Certified correlations of the spin-½ Heisenberg chain of edge-sharing pentagons

Each cell n ∈ ℤ has spins aₙ, bₙ and cₙ of length ½ (ħ = 1), and

H = Σₙ [aₙ·bₙ₊₁ + bₙ·cₙ + cₙ·aₙ₊₁ + aₙ·bₙ].

Bound the mean of O = aₙ·cₙ, averaged over n, in every ground state, and then other correlations.

Bounds, including those on probabilities, are rounded outwards (lower ones down, upper ones up). Widths and probabilities come from the printed bounds.

The spectrum of O runs from −0.75 to 0.25. A matrix-product state of bond dimension χ = 48 has energy at most U = −1.4019 per cell. A ground state of H is a trial state for H + tΣₙO, so if that operator's energy is at least L(t), then t⟨O⟩ ≥ L(t) − U.

For t = 1, that operator is the sum of the translates of

K = a₂·b₃ + 0.5 b₂·c₂ + 0.5 b₃·c₃ + 0.7 c₁·a₂ + 0.3 c₂·a₃ + 0.55 a₂·b₂ + 0.45 a₃·b₃ + 0.7 a₂·c₂ + 0.3 a₃·c₃.

The sectors of K begin at −1.5822 for total spin ½, −1.358 for 3/2, −0.711 for 5/2 and 1.25 for 7/2. So ⟨O⟩ ≥ (−1.583 + 1.4019)/1 ≥ −0.182.

For t = −2, take

K = a₁·b₂ + 0.5 b₁·c₁ + 0.5 b₂·c₂ + c₁·a₂ + 0.05 a₁·b₁ + 0.95 a₂·b₂ − 1.85 a₁·c₁ − 0.15 a₂·c₂.

The sectors of K begin at −1.793 for total spin 0, −1.7961 for 1, −1.193 for 2 and 0.5 for 3. So ⟨O⟩ ≤ (−1.797 + 1.4019)/(−2) ≤ 0.198.

Averaged over translations, any state's density matrix on the consecutive sites a₁, b₁, c₁, a₂, b₂, c₂, a₃, b₃, c₃, a₄, b₄ (written a₁…b₄) has equal marginals on its first and last eight spins. Minimizing the energy over all such matrices, at round values of t picked with hindsight from the optimization below, gives:

t | L(t) | ⟨O⟩
−2 | −1.717 | ≤ 0.158
−1 | −1.554 | ≤ 0.153
−0.5 | −1.497 | ≤ 0.191
0.5 | −1.460 | ≥ −0.117
1 | −1.491 | ≥ −0.090
2 | −1.733 | ≥ −0.166

With t optimized for each side, and shown rounded, the interval closes as follows. Each row rests on separate certificates, which are not printed. Widths are fractions of the operator's spectral range.

best cluster tried of each length, by L(0) | L(0) | best t (lower, upper) | ⟨O⟩ | width | time
a₁…b₂ | −1.781 | 2.06, −6.0 | −0.331 to 0.233 | 56% | 0.06 s
a₁…c₂ | −1.675 | 2.45, −2.52 | −0.298 to 0.194 | 49% | 0.08 s
c₁…c₃ | −1.539 | 1.28, −2.2 | −0.162 to 0.187 | 35% | 0.1 s
b₁…c₃ | −1.477 | 0.946, −1.41 | −0.106 to 0.163 | 27% | 0.2 s
a₁…c₃ | −1.469 | 0.92, −1.28 | −0.100 to 0.153 | 25% | 0.3 s
c₁…c₄ | −1.465 | 0.925, −1.24 | −0.088 to 0.150 | 24% | 0.8 s
a₁…b₄ | −1.465 | 0.926, −1.24 | −0.088 to 0.150 | 24% | 4 s

Without any U, a₁…b₄ allows −0.75 to 0.25; with U = −0.825 (χ = 1), −0.454 to 0.25; with U = −1.236 (χ = 2), −0.221 to 0.229; with U = −1.353 (χ = 4), −0.134 to 0.182; with U = −1.384 (χ = 8), −0.106 to 0.163.

The same method bounds other means. The last two columns, from the density matrix that gives L(0) and from the trial state, are uncertified.

operator | spectral range | proved on a₁…b₄ | width | at L(0) | trial state
aₙ·bₙ₊₁ | 1 | −0.560 to −0.222 | 34% | −0.413 | −0.378
bₙ·cₙ | 1 | −0.581 to −0.312 | 27% | −0.455 | −0.428
aₙ·bₙ | 1 | −0.327 to −0.0005 | 33% | −0.141 | −0.168
aₙ·cₙ | 1 | −0.088 to 0.150 | 24% | 0.039 | 0.041
bₙ·aₙ₊₁ | 1 | 0.058 to 0.246 | 19% | 0.190 | 0.159
aₙ·aₙ₊₁ | 1 | −0.077 to 0.107 | 18% | 0.020 | 0.030
cₙ·cₙ₊₁ | 1 | −0.135 to 0.082 | 22% | −0.022 | −0.015
bₙ·cₙ₊₁ | 1 | −0.231 to 0.081 | 31% | −0.035 | −0.044
aₙ·cₙ₊₁ | 1 | 0.054 to 0.249 | 20% | 0.191 | 0.162

These averages over n have consequences. The spins bₙ and cₙ are entangled for at least some n, as −0.312 < −0.25, the limit for separable states, and form a singlet with mean probability 56.2 to 83.1%. The signs of ⟨aₙ·cₙ⟩, ⟨aₙ·aₙ₊₁⟩, ⟨cₙ·cₙ₊₁⟩ and ⟨bₙ·cₙ₊₁⟩ stay open.